Bounds on the spin states of a tetrahedral d⁶ complex

The cluster has eight orbitals and 12 electrons, with model parameters in eV:
- ion A: orbitals xz, yz, xy, z² and x²−y² at ε = −13.2, with xz, yz and xy raised by 1; U = 4, J = 0.8
- ligand L: orbitals xz, yz and xy at ε = 0; no interaction
Each atom has Σ εᵢnᵢ + U Σ nᵢ↑nᵢ↓, plus Kanamori's (U − 5J/2)nᵢnⱼ − 2J Sᵢ·Sⱼ + J(c†ᵢ↑c†ᵢ↓cⱼ↓cⱼ↑ + h.c.) for each pair of its orbitals. The hopping −t Σσ (c†ᵢσ cⱼσ + h.c.) has t = 0.6 for A(xz)–L(xz), A(yz)–L(yz) and A(xy)–L(xy). Ligand orbitals are named after the d orbitals whose symmetry they share.

E(S) is this finite model's lowest energy with total spin S, measured from −46.6 eV, the rounded minimum without hopping. Which spin is lowest, and how much of the Hilbert space does a proof need?

Bounds are rounded outwards (lower ones down, upper ones up, after a tiny safety margin that can shift even round values). Unless stated otherwise, differences and percentages come from the printed numbers, and those marked ≤ are rounded up.

Write n(s) for an atom with n electrons and spin s. The atomic multiplets used below are
- A: 6(2) at −46.6; 6(1) at −44 and −40.4; 6(0) at −42.4, −41.128 and −38.8; 7(3/2) at −44.6 and −43.6; 7(1/2) at −42.2 and −41.487; 8(1) at −40; 8(0) at −38.4 and −37.449
- L: 0 for any filling

Sort the states of spin S into classes by the multiplet on each atom. If a state's parts have lengths xₖ, then ⟨H⟩ ≥ Σ fₖxₖ² − 2Σ τₖₗxₖxₗ, where fₖ is class k's atomic energy and τₖₗ, for l < k, is the norm of the hopping between two classes. So this comparison matrix's lowest eigenvalue bounds E(S) from below. H also conserves the parity of the electron count in each of {A(xz), L(xz)}, {A(yz), L(yz)}, {A(xy), L(xy)}, A(z²) and A(x²−y²), so each parity sector can have its own matrix, and E(S) is at least the least of their bounds. Numerically a lowest state lies in (even, even, even, even, even) for S = 0, (odd, odd, even, even, even) for S = 1 and (odd, odd, odd, even, odd) for S = 2. There the matrix has 18 classes for S = 0, 17 classes for S = 1 and four classes for S = 2, of which the table lists the main ones.

class | A L | f | τ to earlier rows, S = 0 | τ to earlier rows, S = 1 | τ to earlier rows, S = 2 | x² at the bound, S = 2 | true weight
1 | 6(2) 6(0) | 0 | no such state | no such state | – | 0.900 | 0.900
2 | 7(3/2) 5(1/2) | 2 | no such state | – | no such state | – | –
3 | 6(1) 6(0) | 2.6 | no such state | 0.653 to 2 | no such state | – | –
4 | 7(3/2) 5(1/2) | 3 | no such state | no such state | 1.04 to 1 | 0.098 | 0.098
5 | 6(0) 6(0) | 4.2 | – | no such state | no such state | – | –
6 | 7(1/2) 5(1/2) | 4.4 | 0.980 to 5 | 0.730 to 3 | no such state | – | –
7 | 7(1/2) 5(1/2) | 5.113 | 0.632 to 5 | 0.632 to 3 | no such state | – | –
8 | 6(0) 6(0) | 5.472 | 1.06 to 7 | no such state | no such state | – | –
9 | 6(1) 6(0) | 6.2 | no such state | 0.231 to 2, 0.258 to 6, 0.213 to 7 | no such state | – | –
10 | 8(1) 4(0) | 6.6 | no such state | 0.980 to 2, 0.600 to 6, 0.454 to 7 | no such state | – | –
11 | 8(1) 4(1) | 6.6 | 0.900 to 6, 0.909 to 7 | 0.490 to 2, 0.735 to 6, 0.371 to 7 | no such state | – | –
12 | 6(0) 6(0) | 7.8 | 0.346 to 6, 0.213 to 7 | no such state | no such state | – | –
13 | 8(0) 4(0) | 8.2 | 0.995 to 6, 0.677 to 7 | no such state | no such state | – | –
14 | 8(0) 4(0) | 9.151 | 0.732 to 7 | no such state | no such state | – | –
the rest | … | … | … | … | … | 0.002 | 0.002

With their entries unrounded, the whole matrices' lowest eigenvalues are at least 2.7500, 1.2315 and −0.3419. Next, keep all states below a cut in f. Alone they give an upper bound. Keeping their coupling to the rest, whose own block is replaced by floors from its comparison matrix, gives a lower bound. For S = 2 the cuts keep 2, 8, 35, 65 and 70 of 70 states. The last row is a verified diagonalization, and the others took 1.2 s in all.

method | E(0) | E(1) | E(2)
classes by charge alone | ≥ 2.783 | ≥ 0.810 | ≥ −0.476
classes by multiplet | ≥ 2.750 | ≥ 1.218 | ≥ −0.342
classes by multiplet and parity | ≥ 2.750 | ≥ 1.231 | ≥ −0.342
cut at 1 eV | ≥ 2.750 | ≥ 1.231 | [−0.342, 0.001]
cut at 3 eV | ≥ 2.750 | [1.231, 1.582] | [−0.342, 0.001]
cut at 6 eV | [2.841, 3.196] | [1.256, 1.483] | [−0.342, −0.324]
cut at 10 eV | [2.936, 2.955] | [1.277, 1.285] | [−0.342, −0.341]
cut at 16 eV | [2.941, 2.942] | [1.279, 1.280] | [−0.342, −0.341]
all states | [2.9413, 2.9414] | [1.2790, 1.2791] | [−0.3419, −0.3418]

For S = 2 the multiplet bound in the sector shown is tight to 10⁻⁶ eV before rounding. Finer classes needn't help: for S = 0, splitting the charge classes by multiplet lowers the bound. The ground state is a quintet, and the triplet is 1620.8 to 1621.0 meV higher. Given its upper bound, the rows down to classes by charge alone already exclude the other spins shown.

With every hopping scaled, the bound by multiplet and parity and a numerical eigenvector give these brackets.

factor | E(0) | E(1) | E(2) | width/|E(2)|
0.25 | [4.0024, 4.0068] | [1.94040, 1.94081] | [−0.02243, −0.02242] | ≤0.05%
0.5 | [3.658, 3.692] | [1.7778, 1.7829] | [−0.08877, −0.08876] | ≤0.02%
1.5 | [1.654, 2.091] | [0.466, 0.614] | [−0.72924, −0.72923] | ≤0.01%
2 | [0.457, 1.175] | [−0.460, −0.160] | [−1.21902, −1.21901] | ≤0.01%